Lower bounds from smaller clusters, for charges (−1, +3, −1, −1, −1) of masses (2, 1, 1, 1, 1)

Five point charges move in continuous three-dimensional space, with H = Σ pᵢ²/2mᵢ + Σᵢ<ⱼ qᵢqⱼ/rᵢⱼ and ħ = 1. Particles 1 to 5 have charges −1, +3, −1, −1, −1 and masses 2, 1, 1, 1, 1. E is the bottom of the spectrum, at zero total momentum. No exclusion principle is imposed, as if identical particles were bosons or all had different internal states. Labels such as 12 name groups of particles. Bound E by splitting H.

Bounds are rounded outwards (lower ones down, upper ones up). Gaps, and percentages of them, come from the printed numbers.

If H is split into pieces, E is at least the sum of their ground energies. An attraction −g/r with kinetic energy νk²/2, where the momentum k is conjugate to the separation, has the ground energy −g²/(2ν). An isolated pair has ν = 1/mᵢ + 1/mⱼ:
attracting pairs | g | ν | energy alone
12 | 3 | 1.5 | −3
23, 24, 25 | 3 | 2 | −2.25

Drop the repulsions (13, 14, 15, 34, 35, 45) and divide each particle's kinetic energy equally among its attractions. Rounded down, the pairs get ν₁₂ = 0.75; ν₂₃ = ν₂₄ = ν₂₅ = 1.25, so E ≥ −½[9/0.75 + 3 × 9/1.25] = −16.800. Better, particle 2 gives 0.62 to 12, 0.13 to 23, 0.13 to 24 and 0.12 to 25. Then ν₁₂ = ν₂₅ = 1.12; ν₂₃ = ν₂₄ = 1.13, and E ≥ −½[2 × 9/1.12 + 2 × 9/1.13] ≥ −16.001.

At zero total momentum p₁ can be eliminated, and any combination Σcₙpₙ with cⱼ − cᵢ = 1 (and c₁ = 0) is conjugate to the separation of i and j. A semidefinite program picks
k₁₂ = p₂ + 0.623p₃ + 0.623p₄ + 0.623p₅, ν₁₂ = 1.261
k₂₃ = −0.219p₂ + 0.781p₃ + 0.004p₄ + 0.004p₅, ν₂₃ = 1.655
k₂₄ = −0.219p₂ + 0.004p₃ + 0.781p₄ + 0.004p₅, ν₂₄ = 1.655
k₂₅ = −0.219p₂ + 0.004p₃ + 0.004p₄ + 0.781p₅, ν₂₅ = 1.655
To three decimals, Σνk² is 1.499p₂² + 1.499p₃² + 1.499p₄² + 1.499p₅² + 0.999p₂·p₃ + 0.999p₂·p₄ + 0.999p₂·p₅ + p₃·p₄ + p₃·p₅ + p₄·p₅, and twice the kinetic energy is 1.5p₂² + 1.5p₃² + 1.5p₄² + 1.5p₅² + p₂·p₃ + p₂·p₄ + p₂·p₅ + p₃·p₄ + p₃·p₅ + p₄·p₅. Unrounded, the latter minus the former is positive semidefinite. So E ≥ −½[9/1.261 + 3 × 9/1.655] ≥ −11.726.

A triple can also keep part of a repulsion. Each takes a positive part of the kinetic form, which fixes its three ν (rounded here, with their shares of the isolated values; the rest of each is spent in triples that lack that pair). Its energy is at least inf (hφ)/φ for its Hamiltonian h and any φ > 0 (Barta). Here log φ is a polynomial of 255 terms in compactified distances, and Bernstein expansions verify the infimum. With optimized shares:
123 (and likewise 124, 125): potential −1/r₁₂ − 1.11/r₂₃ + 1/r₁₃, with ν₁₂ = 0.4796 (32%), ν₂₃ = 0.6485 (32%), ν₁₃ = 0.2195 (15%). Its pair 12 alone would have −1.043, and the triple is above −1.1326.
234 (and likewise 235, 245): potential −0.945/r₂₃ − 0.945/r₂₄ + 1/r₃₄, with ν₂₃ = 0.6139 (31%), ν₂₄ = 0.6139 (31%), ν₃₄ = 0.3497 (17%). Its pair 23 alone would have −0.7273, and the triple is above −0.7516.
So E ≥ −3 × 1.1326 − 3 × 0.7516 ≥ −5.653.

From above, 300 correlated Gaussians give E ≤ −5.242, in ball arithmetic. Relative to that energy:
pieces | E ≥ | gap | seconds
pairs, equal shares | −16.800 | 220% | –
pairs, tuned shares | −16.001 | 205% | –
pairs, mixed momenta | −11.726 | 124% | 0.02
triples | −5.653 | 7.8% | 29
Thus −5.653 ≤ E ≤ −5.242, from the row for triples. Triples close 94% of the gap that pairs leave.

The rest is uncertified. The triples' own trial energies add up to −5.618, so up to about 8.5% of their gap comes from bounding them, and the rest from the splitting. With the repulsions dropped, the best triples would give about −11.6. In the Gaussian state the repulsion is 2.37 (13, 14, 15) and 1.65 (34, 35, 45), or 62% of the pairs' gap of 6.484. Each triple's mean in that state exceeds its bound. The last column is the loss, relative to |E|, of the best splitting without that triple and its copies.
triple | mean | excess, over all copies | loss without it
123 (×3) | −1.0622 | 0.2112 | 55%
234 (×3) | −0.6854 | 0.1986 | 43%

The relaxations' optimal ⟨1/r⟩, beside the Gaussian state's:
pairs | coupling | pairs' optimum | triples' optimum | Gaussians
12 | −3 | 2.38 | 1.8 | 1.86
13, 14, 15 | +1 | dropped | 0.70 | 0.791
23, 24, 25 | −3 | 1.81 | 1.0 | 0.992
34, 35, 45 | +1 | dropped | 0.47 | 0.550